Is there a gap in a qubit chain with the move 011 ↔ 101?

Each site of an infinite chain has the states |0⟩, |1⟩, and H = Σhᵢ, where hᵢ acts on 3 consecutive sites as P₁ + (1/2)P₂, with orthogonal projectors on
P₁: 3|011⟩ − |101⟩
P₂: |110⟩
Bound Δ, the infimum of the positive spectrum over all finite defects and domain walls between zero-energy states.

All bounds are rounded outwards (lower ones down, upper ones up). The percentage width comes from the printed bounds, as does the percentage after “at least”, which is rounded down.

The moves conserve the count N(1). Up to period 3, the repeating patterns on which no term acts are 0, 1 and 001.

Upper bounds. H maps a finite defect in such patterns only to other shapes and positions of it, and any positive level among these is at least Δ (z is the Bloch phase per step, tried at ±1). A search of hundreds of defects for low levels gave these examples:
- …111 0 111… only hops, in steps of 1. On it 10H = 15 − 3z − 3z⁻¹. At z = 1 this is 9/10.
- …111 000… cannot move. On it H = 1/2.
- …000 11 000… and …000 101 000… form a closed class, which stays in place. On it 10H = [[14,−3], [−3,1]]. Here the lowest level is (15 − √205)/20 ≤ 0.0341090.

On 4 sites, h₁+h₂ splits the strings on which it acts into connected classes:
0011 0101: [[9,−3], [−3,1]]/10, eigenvalues 0, 1
0110 1010: [[14,−3], [−3,1]]/10, characteristic polynomial 20x² − 30x + 1, eigenvalues (15 − √205)/20, (15 + √205)/20
0111 1011 1101: [[9,−3,0], [−3,10,−3], [0,−3,6]]/10, characteristic polynomial 200x³ − 500x² + 372x − 81, eigenvalues 0.391, 0.777, 1.33
1100 (and 1 more with this spectrum): 1/2

On 5 sites, h₁+h₂+h₃ has these classes:
00011 00101: [[9,−3], [−3,1]]/10, eigenvalues 0, 1
00110 01010 (and 1 more with this spectrum): [[14,−3], [−3,1]]/10, characteristic polynomial 20x² − 30x + 1, eigenvalues (15 − √205)/20, (15 + √205)/20
00111 01011 01101 10011 10101: [[9,−3,0,0,0], [−3,10,−3,0,0], [0,−3,15,0,−3], [0,0,0,9,−3], [0,0,−3,−3,2]]/10, eigenvalues 0.0306, 0.606, 0.990, 1.16, …
01110 10110 11010: [[14,−3,0], [−3,15,−3], [0,−3,6]]/10, eigenvalues 1/2, 6/5, 9/5
01111 10111 11011 11101: [[9,−3,0,0], [−3,10,−3,0], [0,−3,15,−3], [0,0,−3,6]]/10, characteristic polynomial 400x⁴ − 1600x³ + 2208x² − 1242x + 243, eigenvalues 0.477, 0.635, 1.16, 1.73
11000 (and 3 more with this spectrum): 1/2

A short certificate, checked exactly, is M = 0.377{h₁,h₂} + 0.498{h₂,h₃} + 0.125{h₃,h₄} + 0.87{h₁,h₃} + 0.13{h₂,h₄} + {h₁,h₄} + ΣᵢΣ_P aᵢ(P) g(P) Pᵢ ≥ 0, where h = Σg(P) P:
projector | g | a₁, a₂, a₃, a₄ | g − Σa
P₁ | 1 | 0.367, 0.47, 0.12, 0.021 | 0.022
P₂ | 1/2 | 0.001, 0.175, 0.243, 0.059 | 0.022
The anticommutators have total weight 1 at each distance up to 3, as in H², and farther terms commute and have products ≥ 0. So the translates of M add up to at most H² − 0.022H, and Δ ≥ 0.022.

Lower bounds. Let εₘ be the least nonzero level of m consecutive terms with open ends. Terms more than 2 apart commute, so their products are ≥ 0, and ‖h‖ ≤ 1. Squaring the block and adding its translates, as Knabe did, then gives Δ ≥ (mεₘ − 2²)/(m − 2), which no length below makes positive. More flexibly, a semidefinite program makes Σᵢⱼhᵢhⱼ/(m − |i − j|) − γΣhᵢ/m + Y⊗1 − 1⊗Y ≥ 0 on the block, where Y acts on the excited states of m − 1 terms, within each class of strings that they connect. Over all translates Y cancels and only distant products are missing, so H² ≥ γH and Δ ≥ γ.
m | largest matrix | εₘ ≥ | in the class of | unknowns in Y | γ | seconds
3 | 5 | 0.0305 | 00111 | 12 | fails (≈ −0.041) | 0.03
4 | 9 | 0.0305 | 000111 | 42 | 0.0341089 | 0.1
5 | 14 | 0.0305 | 0000111 | – | not run | 0.01
6 | 28 | 0.0305 | 00000111 | – | not run | 0.02
7 | 48 | 0.0305 | 000000111 | – | not run | 0.06
8 | 90 | 0.0305 | 0000000111 | – | not run | 0.1
9 | 165 | 0.0305 | 00000000111 | – | not run | 0.3

What mattered at m = 4. Each version of that inequality is limited by a worst block state (uncertified), whose products at distance 0, 1, … add up to about the best γ, in units of its energy. With Y = 0 it has ≈0, 41, 56, 3% of its energy on successive terms, whereas Y forces equal shares.
version | % of its energy in the leading parts of h | products by distance | γ
Y = 0 | P₂: 55, P₁: 45 | 0.724, −0.792, −0.144, ≈0 | none
no products beyond distance 2 | P₂: 67, P₁: 33 | 0.6627, −0.6286, ≈0 | 0.0341089
full | P₂: 67, P₁: 33 | 0.6627, −0.6286, ≈0, ≈0 | 0.0341089

So 0.0341089 ≤ Δ ≤ 0.0341090, a width of under 0.001% of the upper bound. The level ε₉ ≤ 0.0306, with ≈0, ≈0, ≈0, ≈0, ≈0, ≈0, 32, 67, 1% of its energy on successive terms (averaged over its degenerate states), lies at least 10% below Δ: the ends put it inside the bulk gap.